Seven quantum particles joined as a network of 9 bonds: bounds from springs

Seven distinguishable particles of mass 1 move in the one-dimensional continuum at zero total momentum. They are bonded along 12, 15, 23, 24, 25, 27, 34, 45, 67, and H = Σpᵢ²/2mᵢ + Σ_bonds v(r), with ħ = 1. Bound the ground-state energy E for v = √r and v = r⁴.

Bounds are rounded outwards (lower ones down, upper ones up), and the constants in their formulas in the safe direction. Percentages come from the printed numbers.

If the kinetic energy is at least Σap², with each p conjugate to its bond, then E is at least the sum of the lowest levels e(a) of ap² + v. The naive split divides each particle's 1/2m equally among its bonds. Any springs kr²/2 on the bonds give a split that wastes nothing: if their ground state has ⟨r²⟩ = (1/2)D on a bond, then a = kD²/2 and p = Σₗ⟨rₗ·r⟩pₗ/⟨r²⟩ (optimized Hall–Post). In the tables D, a and e are rounded down in turn, and sums count each bond of a row. For k = 1 the normal modes' z = ω² solve (z − 3)(z² − 6z + 7)(z³ − 9z² + 19z − 7) = 0, and are 0.466, 1.59, 2.48, 3, 4.41, 6.05, so Σω = ΣD ≈ 9.81.
bonds | naive a | D | a
12, 23 | 1/4 + 1/10 = 7/20 | 1.05613 | 0.55770
15, 34 | 1/4 + 1/6 = 5/12 | 1.09990 | 0.60489
24, 25 | 1/10 + 1/6 = 4/15 | 0.94365 | 0.44523
27 | 1/10 + 1/4 = 7/20 | 1.21317 | 0.73589
45 | 1/6 + 1/6 = 1/3 | 1.04510 | 0.54611
67 | 1/2 + 1/4 = 3/4 | 1.35284 | 0.91508

For v = √r, scaling gives e(a) ≥ 1.05961 a^(1/5). The best springs obey k ∝ 1/D^(3/4), solved by iteration (0.06 s) and rounded.
bond | naive e | e at k = 1 | tuned k | D | a | e
12 (×2) | 0.8589 | 0.94281 | 0.9 | 1.11204 | 0.55648 | 0.94240
15 (×2) | 0.8894 | 0.95825 | 0.87 | 1.16325 | 0.58862 | 0.95304
24 (×2) | 0.8134 | 0.90128 | 1 | 0.96904 | 0.46951 | 0.91090
27 | 0.8589 | 0.99657 | 0.77 | 1.37491 | 0.72779 | 0.99436
45 | 0.8505 | 0.93886 | 0.92 | 1.08075 | 0.53728 | 0.93580
67 | 1.0003 | 1.04096 | 0.67 | 1.64580 | 0.90740 | 1.03921
Summing over bonds gives E ≥ 7.8331 (naive), 8.58107 (k = 1) and 8.58205 (tuned k). Parabolas α + 0.789 kr²/2 that touch v lie above it, so envelope theory gives Σα + (1/2)Σω ≤ 6.0740 + 4.5598 × √0.789, and E ≤ 10.1243. A Gaussian with variances sD has ⟨H⟩ ≤ 1.1400/s + 7.6877 s^(1/4), so E ≤ 8.6565 at s = 0.658. Write it as exp(−ρ²/4s). Any function of this hyperradius ρ sees at most −0.76000∇² + 5.0718 √ρ in 6 dimensions, the operator that reproduces those terms, so E ≤ 8.6347.
Thus 8.58205 ≤ E ≤ 8.6347. Relative to the best upper bound, the three splits fall short by 9.3%, 0.62% and 0.61%, and the envelope misses by 17%. Tuning the springs closes 2% of the gap left at k = 1.

For v = r⁴, scaling gives e(a) ≥ 1.06036 a^(2/3). The best springs obey k ∝ D, solved by iteration (0.06 s) and rounded.
bond | naive e | e at k = 1 | tuned k | D | a | e
12 (×2) | 0.5266 | 0.71843 | 0.85 | 1.14692 | 0.55905 | 0.71959
15 (×2) | 0.5915 | 0.75841 | 0.88 | 1.18694 | 0.61988 | 0.77088
24 (×2) | 0.4393 | 0.61826 | 0.77 | 1.04634 | 0.42150 | 0.59609
27 | 0.5266 | 0.86429 | 0.93 | 1.26329 | 0.74209 | 0.86914
45 | 0.5097 | 0.70844 | 0.85 | 1.14615 | 0.55830 | 0.71894
67 | 0.8753 | 0.99944 | 1 | 1.35577 | 0.91905 | 1.00233
Summing over bonds gives E ≥ 5.0264 (naive), 6.76237 (k = 1) and 6.76353 (tuned k). Parabolas α + 1.94 kr²/2 that touch v lie below it, so envelope theory gives Σα + (1/2)Σω ≥ −1.5918 + 4.5775 × √1.94, and E ≥ 4.7839. A Gaussian with variances sD has ⟨H⟩ ≤ 1.1444/s + 37.158 s², so E ≤ 6.8999 at s = 0.249. Functions of its hyperradius see at most −0.76294∇² + 0.77413 ρ⁴ in 6 dimensions, so E ≤ 6.8448.
Thus 6.76353 ≤ E ≤ 6.8448. Relative to the best upper bound, the three splits fall short by 27%, 1.2% and 1.2%, and the envelope misses by 30%. Tuning the springs closes 1% of the gap left at k = 1.